The best shape of cluster for the two-orbital Kanamori model on the strained honeycomb lattice at n = 1

Spin-½ electrons move on an infinite two-dimensional lattice with sites A and B in each cell. Each site i also has a second orbital, labelled i′. Each cell's bonds, with the far end's cell offset in brackets, are of two types:
  α (zigzag chains): B–A(1,0), B–A(0,1), with t = 1, t′ = 1
  β (between chains): A–B, with t = 0.7, t′ = 0.7
Each site has three bonds.

  H = Σ_bonds [−t T_ij − t′ T_i′j′] + Σ_sites [U d_i + U₂ d_i′ + U′ n_i n_i′ − J_H(2 S_i·S_i′ + (1/2) n_i n_i′ − P_ii′)],

with T_ij = Σ_σ (c†_iσ c_jσ + h.c.), n_i = n_i↑ + n_i↓, d_i = n_i↑ n_i↓, S_i the spin at i and P_ij = c†_i↑ c†_i↓ c_j↓ c_j↑ + h.c. Here U = 2, U₂ = 2, U′ = 1 and J_H = 0.5. There is n = 1 electron per site, and e is the ground-state energy per site.

Which of these clusters of four sites gives the highest lower bound on e? Sites are named by position, so B10 is site B of cell (1,0).
  (a) A00 B00 A01 B01
  (b) A01 B01 B10 A11
  (c) B00 A01 B01 A11
  (d) A00 B00 A01 A10

Bounds are rounded outwards (lower ones down, upper ones up), and a tiny safety margin can shift even round values. Gaps come from the printed numbers.

Averaging a ground state over the lattice's symmetries keeps its energy and gives equivalent terms equal means. All sites are equivalent. So if a cluster operator h has the same total coefficient, for each type of term, as one cell of H − μ Σ (n_i + n_i′), then 2e − 2μ = ⟨h⟩, which is at least the lowest level λ of h over all sectors of particle number and Sᶻ. Each bound has its own best μ, and a cluster's means refer to a mixture of the lowest states of h with the right density. A cell has two α bonds and one β bond, so with the sites numbered as listed, equal weights are:
cluster | bonds | shape | weight of a bond (α, β) | of a site
(a) | α 23, β 12 34 | path | 2, 1/2 | 1/2
(b) | α 24 34, β 12 | path | 1, 1 | 1/2
(c) | α 12 34, β 23 | path | 1, 1 | 1/2
(d) | α 23 24, β 12 | star | 1, 1 | 1/2

Upper bounds come from trial states. Uncorrelated sites, filled at random so as to minimize just the on-site terms, have energy 0. A Hartree–Fock state with no appreciable local spins and about equal densities on all sites gives e ≤ −1.5512. Separate strips holding 5/6 of the bonds, in matrix-product states of bond dimension 120, give e ≤ −1.4561. A gap is the distance from a lower bound to −1.5512, relative to the energy 1.5512 gained over the uncorrelated sites.

Each bound is at its best μ. N lists the particle numbers in one optimal mixture, with uncertified probabilities.
cluster | equal weights | optimized weights | gap | N | seconds
(a) | −3.3551 | −2.3446 | 51% | 4 | 8
(b) | −2.5426 | −2.3309 | 50% | 4 | 23
(c) | −2.4246 | −2.3447 | 51% | 4 | 6
(d) | −2.6514 | −2.3255 | 50% | 4 | 8

Cluster (d) is best after optimization, while with equal weights (c) is best. Reweighting helps (a) most, by 1.0105.

The weights of (c), at μ = −1.05, round to
  h = −2(T_12 + T_34)/2 − 2(T_1′2′ + T_3′4′)/2 − 0.7 T_23 − 0.7 T_2′3′ + 0.23(P_11′ + P_44′)/2 + 0.77(P_22′ + P_33′)/2 − 0.34(S_1·S_1′ + S_4·S_4′)/2 − 1.66(S_2·S_2′ + S_3·S_3′)/2 + 0.84(d_1 + d_4)/2 + 3.16(d_2 + d_3)/2 + 0.83(d_1′ + d_4′)/2 + 3.17(d_2′ + d_3′)/2 + 0.36(n_1 n_1′ + n_4 n_4′)/2 + 1.14(n_2 n_2′ + n_3 n_3′)/2 + 0.76(n_1 + n_4)/2 + 1.34(n_2 + n_3)/2 + 0.76(n_1′ + n_4′)/2 + 1.34(n_2′ + n_3′)/2.
With 0, 1, 2, … electrons the lowest levels are about 0.00, −0.85, −1.62, −2.13, −2.589, −2.51, −2.39, −2.10, −1.77, 0.14, 2.09, 4.29, 6.55, 10.09, 13.74, 18.00, 22.40. The proved minimum gives e ≥ [−2.5894 − 1.05 × 2]/2 = −2.3447.

The weights of (b), at μ = −0.94, round to
  h = −1.35 T_24 − 0.65 T_34 − 1.35 T_2′4′ − 0.65 T_3′4′ − 0.7 T_12 − 0.7 T_1′2′ + 0.09 P_11′ + 0.42 P_22′ + 0.08 P_33′ + 0.41 P_44′ − 0.15 S_1·S_1′ − 0.88 S_2·S_2′ − 0.12 S_3·S_3′ − 0.85 S_4·S_4′ + 0.32 d_1 + 1.73 d_2 + 0.27 d_3 + 1.68 d_4 + 0.32 d_1′ + 1.73 d_2′ + 0.27 d_3′ + 1.68 d_4′ + 0.12 n_1 n_1′ + 0.65 n_2 n_2′ + 0.1 n_3 n_3′ + 0.63 n_4 n_4′ + 0.09 n_1 + 0.88 n_2 + 0.06 n_3 + 0.85 n_4 + 0.09 n_1′ + 0.88 n_2′ + 0.06 n_3′ + 0.85 n_4′.
The levels are about 0.00, −0.94, −1.78, −2.30, −2.782, −2.739, −2.66, −2.43, −2.17, −1.09, 0.01, 1.38, 2.83, 6.88, 11.12, 16.22, 21.52. The proved minimum gives e ≥ [−2.7818 − 0.94 × 2]/2 = −2.3309.

For (d), at μ = −0.49, h is the sum over rows of the coefficient times the average of the operators.
operators | equal share | mean at equal shares (uncertified) | optimized coefficient, rounded
d_i, total 4:
  d_1 | 1/4 | 0.01 | 0.36
  d_2 | 1/4 | 0.16 | 2.41
  d_3, d_4 | 1/2 | 0.03 | 1.23
d_i′, total 4:
  d_1′ | 1/4 | 0.01 | 0.36
  d_2′ | 1/4 | 0.16 | 2.41
  d_3′, d_4′ | 1/2 | 0.03 | 1.23
n_i n_i′, total 1.5:
  n_1 n_1′ | 1/4 | 0.06 | 0.13
  n_2 n_2′ | 1/4 | 0.70 | 0.92
  n_3 n_3′, n_4 n_4′ | 1/2 | 0.17 | 0.45
S_i·S_i′, total −2:
  S_1·S_1′ | 1/4 | 0.004 | −0.18
  S_2·S_2′ | 1/4 | 0.01 | −1.21
  S_3·S_3′, S_4·S_4′ | 1/2 | 0.01 | −0.61
P_ii′, total 1:
  P_11′ | 1/4 | −0.003 | 0.1
  P_22′ | 1/4 | −0.01 | 0.58
  P_33′, P_44′ | 1/2 | −0.01 | 0.32
n_i, total 0.98:
  n_1 | 1/4 | 0.27 | −0.15
  n_2 | 1/4 | 0.86 | 1.03
  n_3, n_4 | 1/2 | 0.44 | 0.1
n_i′, total 0.98:
  n_1′ | 1/4 | 0.27 | −0.15
  n_2′ | 1/4 | 0.86 | 1.03
  n_3′, n_4′ | 1/2 | 0.44 | 0.1
The terms that leave no choice add −2(T_23 + T_24)/2 − 2(T_2′3′ + T_2′4′)/2 − 0.7 T_12 − 0.7 T_1′2′.
The levels are about 0.00, −1.14, −2.20, −2.96, −3.671, −3.61, −3.51, −3.15, −2.77, −2.22, −1.65, −0.73, 0.26, 3.47, 6.81, 12.12, 17.92. The proved minimum gives e ≥ [−3.6709 − 0.49 × 2]/2 ≥ −2.3255. Equal weights let ⟨n_2 n_2′⟩ exceed ⟨n_1 n_1′⟩ by 0.64, and the optimum brings both to about 0.22.

The gap 0.7743 of (d) splits among the terms of H by the difference of their uncertified means:
term | coefficient per site | mean in the bound | in the best trial state | part of the gap
T_ij on α bonds | −1 | 0.9813 | 0.7954 | 0.186
T_i′j′ on α bonds | −1 | 0.9813 | 0.7954 | 0.186
T_ij on β bonds | −0.35 | 0.9782 | 0.5686 | 0.143
T_i′j′ on β bonds | −0.35 | 0.9782 | 0.5686 | 0.143
d_i | 2 | 0.0420 | 0.0625 | 0.041
d_i′ | 2 | 0.0420 | 0.0625 | 0.041
n_i n_i′ | 0.75 | 0.2234 | 0.2500 | 0.020
S_i·S_i′ | −1 | 0.0100 | 0.0000 | 0.010
P_ii′ | 0.5 | −0.0077 | 0.0000 | 0.004

Two shapes can share H, each adding its own λ. Pairing (d) with (b) gains nothing at this precision. No other pair was tried.

Result: −2.3255 ≤ e ≤ −1.5512, a gap of 50%. The lower bound comes from cluster (d), as worked above.

With U, U₂, U′ and J_H set to zero, the optimized bounds become (a) −2.7001, (b) −2.7001, (c) −2.7001 and (d) −2.7001, so now (a), (b), (c) and (d) tie for best.